A local energy with a node for a quadratic-plus-quartic potential on the line

(a) A particle on the line has H = −d²/dx² + V with V = 9x⁴ − x²/2 (ħ²/2m = 1). E₀ < E₁ < … are its levels among even states. Bound the excited level E₁.
(b) As in (a), with V = 9x⁴ − 2x².
(c) As in (a), with V = 9x⁴ − 4x².

Bounds are rounded outwards (lower ones down, upper ones up). Gaps and percentages come from the rounded numbers as printed.

(a) By symmetry all formulas are written for x > 0.

Let ξ = P exp(−∫W dx) have one node in x > 0. States that vanish at ξ's node form a subspace of codimension one, on which Barta's argument works on each side, so E₁ ≥ inf U with U = Hξ/ξ = V + W′ − W² + (2WP′ − P″)/P. W is chosen to cancel the pole, and primes mean d/dx.

Take P = x² − 1/6 and W = 3x. Then
  2WP′ − P″ = 12x² − 2 = 12(x² − 1/6)
  V + W′ − W² = 9x⁴ − 19x²/2 + 3
  U = 9x⁴ − 19x²/2 + 15
  U − 62/5 = 9x⁴ − 19x²/2 + 13/5 = 9(x² − 19/36)² + 67/720 ≥ 0
so E₁ ≥ 62/5 = 12.4.

Upper bound. The eigenvalues of H on any two-dimensional subspace, its Ritz values, lie above E₀ and E₁ in turn. Take φ = e^(−2x²) and the orthogonal χ = (x² − 1/8)φ. Matrix elements are taken as (g, Hh) = ∫(g′h′ + Vgh). Averaging over the normalized φ², ⟨xⁿ⁺²⟩/⟨xⁿ⟩ = (n + 1)/8, so ⟨x²⟩ = 1/8, ⟨x⁴⟩ = 3/64, ⟨x⁶⟩ = 15/512 and ⟨x⁸⟩ = 105/4096. Then
  (φ, Hφ) = ⟨9x⁴ + 31x²/2⟩ = 27/64 + 31/16 = 151/64
  (φ, Hχ) = ⟨9x⁶ + 115x⁴/8 − 159x²/16⟩ = 135/512 + 345/512 − 159/128 = −39/128
  (χ, Hχ) = ⟨9x⁸ + 53x⁶/4 − 1263x⁴/64 + 799x²/128⟩ = 945/4096 + 795/2048 − 3789/4096 + 799/1024 = 971/2048
  ‖χ‖² = ⟨x⁴ − x²/4 + 1/64⟩ = 3/64 − 1/32 + 1/64 = 1/32
The Ritz values solve (E − 151/64)(E − 971/64) = 1521/512, so E₀ ≤ 561/64 − √((205/32)² + 1521/512) < 2.14 and E₁ ≤ 561/64 + √((205/32)² + 1521/512) < 15.40.

So 12.40 ≤ E₁ ≤ 15.40, a gap of 23% of the spacing E₁ − E₀ (13.1). Numerically (uncertified) E₁ ≈ 15.208. On the same scale the lower bound misses it by 21%, and the upper by 1.5%.

(b) Take P = x² − 1/6 and W = 3x. Then
  2WP′ − P″ = 12x² − 2 = 12(x² − 1/6)
  V + W′ − W² = 9x⁴ − 11x² + 3
  U = 9x⁴ − 11x² + 15
  U − 93/8 = 9x⁴ − 11x² + 27/8 = 9(x² − 11/18)² + 1/72 ≥ 0
so E₁ ≥ 93/8 > 11.62.

Upper bound. Take φ = e^(−2x²) and the orthogonal χ = (x² − 1/8)φ. Averaging over the normalized φ², ⟨xⁿ⁺²⟩/⟨xⁿ⟩ = (n + 1)/8, so ⟨x²⟩ = 1/8, ⟨x⁴⟩ = 3/64, ⟨x⁶⟩ = 15/512 and ⟨x⁸⟩ = 105/4096. Then
  (φ, Hφ) = ⟨9x⁴ + 14x²⟩ = 27/64 + 7/4 = 139/64
  (φ, Hχ) = ⟨9x⁶ + 103x⁴/8 − 39x²/4⟩ = 135/512 + 309/512 − 39/32 = −45/128
  (χ, Hχ) = ⟨9x⁸ + 47x⁶/4 − 1239x⁴/64 + 199x²/32⟩ = 945/4096 + 705/2048 − 3717/4096 + 199/256 = 911/2048
  ‖χ‖² = ⟨x⁴ − x²/4 + 1/64⟩ = 3/64 − 1/32 + 1/64 = 1/32
The Ritz values solve (E − 139/64)(E − 911/64) = 2025/512, so E₀ ≤ 525/64 − √((193/32)² + 2025/512) < 1.86 and E₁ ≤ 525/64 + √((193/32)² + 2025/512) < 14.56.

So 11.62 ≤ E₁ ≤ 14.56, a gap of 24% of the spacing E₁ − E₀ (12.4). Numerically (uncertified) E₁ ≈ 14.291. On the same scale the lower bound misses it by 22%, and the upper by 2.2%.

(c) Take P = x² − 1/6 and W = 3x. Then
  2WP′ − P″ = 12x² − 2 = 12(x² − 1/6)
  V + W′ − W² = 9x⁴ − 13x² + 3
  U = 9x⁴ − 13x² + 15
  U − 41/4 = 9x⁴ − 13x² + 19/4 = 9(x² − 13/18)² + 1/18 ≥ 0
so E₁ ≥ 41/4 = 10.25.

Upper bound. Take φ = e^(−7x²/4) and the orthogonal χ = (x² − 1/7)φ. Averaging over the normalized φ², ⟨xⁿ⁺²⟩/⟨xⁿ⟩ = (n + 1)/7, so ⟨x²⟩ = 1/7, ⟨x⁴⟩ = 3/49, ⟨x⁶⟩ = 15/343 and ⟨x⁸⟩ = 15/343. Then
  (φ, Hφ) = ⟨9x⁴ + 33x²/4⟩ = 27/49 + 33/28 = 339/196
  (φ, Hχ) = ⟨9x⁶ + 195x⁴/28 − 229x²/28⟩ = 135/343 + 585/1372 − 229/196 = −239/686
  (χ, Hχ) = ⟨9x⁸ + 159x⁶/28 − 1585x⁴/98 + 1209x²/196⟩ = 135/343 + 2385/9604 − 4755/4802 + 1209/1372 = 2559/4802
  ‖χ‖² = ⟨x⁴ − 2x²/7 + 1/49⟩ = 3/49 − 2/49 + 1/49 = 2/49
The Ritz values solve (E − 339/196)(E − 2559/196) = 57121/19208, so E₀ ≤ 207/28 − √((555/98)² + 57121/19208) < 1.48 and E₁ ≤ 207/28 + √((555/98)² + 57121/19208) < 13.32.

So 10.25 ≤ E₁ ≤ 13.32, a gap of 26% of the spacing E₁ − E₀ (11.6). Numerically (uncertified) E₁ ≈ 13.031. On the same scale the lower bound misses it by 24%, and the upper by 2.5%.